Relaxation rate of a facilitated spin chain with a softened constraint

In equilibrium the sites of an infinite chain independently hold 0 or 1, with probabilities 1/4 and 3/4. Site i is redrawn at rate 1 if at least one of the sets {i − 1, i + 1}, {i − 1, i + 2} and {i − 1, i + 3} holds only 1's, and at rate 1/10 otherwise. Bound the generator's gap Δ.

All bounds are rounded outwards (lower ones down, upper ones up). The percentage width comes from the printed bounds, as does the percentage after “at least”, which is rounded down.

Minus the generator is H = Σhᵢ, where hᵢ = g(1 − average over site i), and the rate g depends on the context, which is written with a dot for that site. Comparison with independent sites gives Δ ≥ 1/10.

On 2 free sites (in parentheses) between fixed ones, the nonzero blocks of H are
0(00,01,10,11)000: [[6,−3,−3,0], [−1,4,0,−3], [−1,0,4,−3], [0,−1,−1,2]]/40, eigenvalues 0, 1/10 (×2), 1/5
0(00,01,10,11)001 (and 7 more with this spectrum): [[6,−3,−3,0], [−1,4,0,−3], [−1,0,31,−30], [0,−1,−10,11]]/40, characteristic polynomial x(10x − 1)(400x² − 480x + 71), eigenvalues 0, 1/10, (12 − √73)/20, (12 + √73)/20
1(00,01,10,11)001: [[6,−3,−3,0], [−1,31,0,−30], [−1,0,31,−30], [0,−10,−10,20]]/40, characteristic polynomial x(40x − 31)(40x² − 57x + 8), eigenvalues 0, (57 − √1969)/80, 31/40, (57 + √1969)/80
1(00,01,10,11)010 (and 5 more with this spectrum): [[33,−3,−30,0], [−1,31,0,−30], [−10,0,40,−30], [0,−10,−10,20]]/40, characteristic polynomial x(x − 1)(40x² − 84x + 35), eigenvalues 0, (21 − √91)/20, 1, (21 + √91)/20

On 3 free sites, the slowest blocks of H are
0(000,001,010,011,100,101,110,111)000: [[9,−3,−3,0,−3,0,0,0], [−1,7,0,−3,0,−3,0,0], [−1,0,7,−3,0,0,−3,0], [0,−1,−1,5,0,0,0,−3], [−1,0,0,0,7,−3,−3,0], [0,−1,0,0,−1,32,0,−30], [0,0,−1,0,−1,0,5,−3], [0,0,0,−1,0,−10,−1,12]]/40, characteristic polynomial x(10x − 1)²(5x − 1)²(8000x³ − 12000x² + 4120x − 381), eigenvalues 0, 1/10 (×2), 0.156, 1/5 (×2), 0.290, …
0(000,001,010,011,100,101,110,111)001: [[9,−3,−3,0,−3,0,0,0], [−1,7,0,−3,0,−3,0,0], [−1,0,34,−30,0,0,−3,0], [0,−1,−10,14,0,0,0,−3], [−1,0,0,0,7,−3,−3,0], [0,−1,0,0,−1,32,0,−30], [0,0,−1,0,−1,0,32,−30], [0,0,0,−1,0,−10,−10,21]]/40, eigenvalues 0, 1/10, 0.150, 0.187, 0.266, …

Upper bounds. A test function Σₓe^(ikx)uₓ gives Δ ≤ f/S, its Dirichlet form over its variance, per site. Below, [w] is 1 where the string w occurs and 0 elsewhere. For u = [0000] at k = 0, f sums probability × rate × |change|² over one direction of each move that contributes: 000(1→0)000 3/16384 × 1/40 × 16; 000(1→0)001 9/16384 × 1/40 × 9; 000(1→0)01 9/4096 × 1/40 × 4; 000(1→0)1 9/1024 × 1/40 × 1; 100(1→0)000 9/16384 × 1/40 × 9; 100(1→0)001 27/16384 × 1/40 × 4; 100(1→0)01 27/4096 × 1/40 × 1; 10(1→0)000 9/4096 × 1/40 × 4; 10(1→0)001 27/4096 × 1/40 × 1; 1(1→0)000 9/1024 × 1/40 × 1. S is the Fourier sum of the covariances at all distances, and both come from unrounded values. The best few distinct bounds from each length of string, with k the best multiple of π/2 or π/3 for each u:
u | mean | covariance at distance 0, 1, … | k | S | f | Δ ≤
[0] | 1/4 | 3/16 | 0 | 3/16 | 0.1433 | 0.765
[00] | 1/16 | 15/256, 3/256 | 0 | 21/256 | 339/8192 | 113/224
[01] | 3/16 | 39/256, −9/256 | π | 57/256 | 309/2560 | 103/190
[000] | 1/64 | 63/4096, 15/4096, 3/4096 | 0 | 99/4096 | 441/40960 | 49/110
[001] | 3/64 | 183/4096, −9/4096, −9/4096 | π/2 | 201/4096 | 663/20480 | 221/335
[0000] | 1/256 | 255/65536, 63/65536, 15/65536, 3/65536 | 0 | 417/65536 | 111/65536 | 37/139
[00001] | 3/1024 | 0.00292, −9/1048576, −9/1048576, −9/1048576, … | 0 | 0.00285 | 0.000806 | 0.283
[100001] | 9/4096 | 0.00219, −4.83×10⁻⁶, −4.83×10⁻⁶, −4.83×10⁻⁶, … | π/3 | 0.002209 | 0.0007692 | 0.349
Optimizing u on 2, 3, 7, 9 sites (2, 4, 64, 256 parameters, 0.5 s) gives Δ ≤ 0.493, 0.397, 0.248568, 0.248567 at k = 0.

Lower bounds. Let εₘ be the least nonzero level of m consecutive terms with the worst fixed boundary. Terms more than 3 apart commute, so their products are ≥ 0, and ‖h‖ ≤ 1. Squaring the block and adding its translates, as Knabe did, then gives Δ ≥ (mεₘ − 3²)/(m − 3), which no length below makes positive. More flexibly, a semidefinite program makes Σᵢⱼhᵢhⱼ/(m − |i − j|) − γΣhᵢ/m + Y⊗1 − 1⊗Y ≥ 0 on the block, where Y acts on the excited states of m − 1 terms, within each class of strings that they connect. Over all translates Y cancels and only distant products are missing, so H² ≥ γH and Δ ≥ γ.
m | largest matrix | εₘ ≥ | that boundary | unknowns in Y | γ | seconds
4 | 16 | 1/10 | 0…000 | 448 | 0.2471 | 0.2
5 | 32 | 1/10 | 0…000 | 1920 | 0.248536 | 2
6 | 64 | 1/10 | 0…000 | – | not run | 0.02
7 | 128 | 0.099999 | 0…000 | – | not run | 0.1
8 | 256 | 0.099999 | 0…000 | – | not run | 0.5

What mattered at m = 5. Each version of that inequality is limited by a worst block state (uncertified), whose products at distance 0, 1, … add up to about the best γ, in units of its energy. With Y = 0 it has 80, ≈0, ≈0, ≈0, 20% of its energy on successive terms (averaged over degenerate states), whereas Y forces equal shares.
version | % of its energy in the leading contexts | products by distance | γ
Y = 0 | 0·111: 34, 1·000: 15, 0·011: 11, 0·101: 11, the rest: 29 | 0.1000, ≈0, ≈0, ≈0, ≈0 | 0.0999
no products beyond distance 3 | 0·001: 26, 0·011: 18, 0·000: 14, 1·000: 14, the rest: 28 | 0.168, 0.032, 0.042, 0.004 | 0.2473
full | 0·001: 26, 0·011: 17, 0·000: 16, 1·000: 13, the rest: 28 | 0.168, 0.033, 0.043, 0.005, 0.001 | 0.248536

So 0.248536 ≤ Δ ≤ 0.248567, a width of 0.012% of the upper bound. The level ε₈ ≤ 0.100001, with 80, ≈0, ≈0, ≈0, ≈0, ≈0, ≈0, 20% of its energy on successive terms (averaged over its degenerate states), lies at least 59% below Δ: the ends put it inside the bulk gap.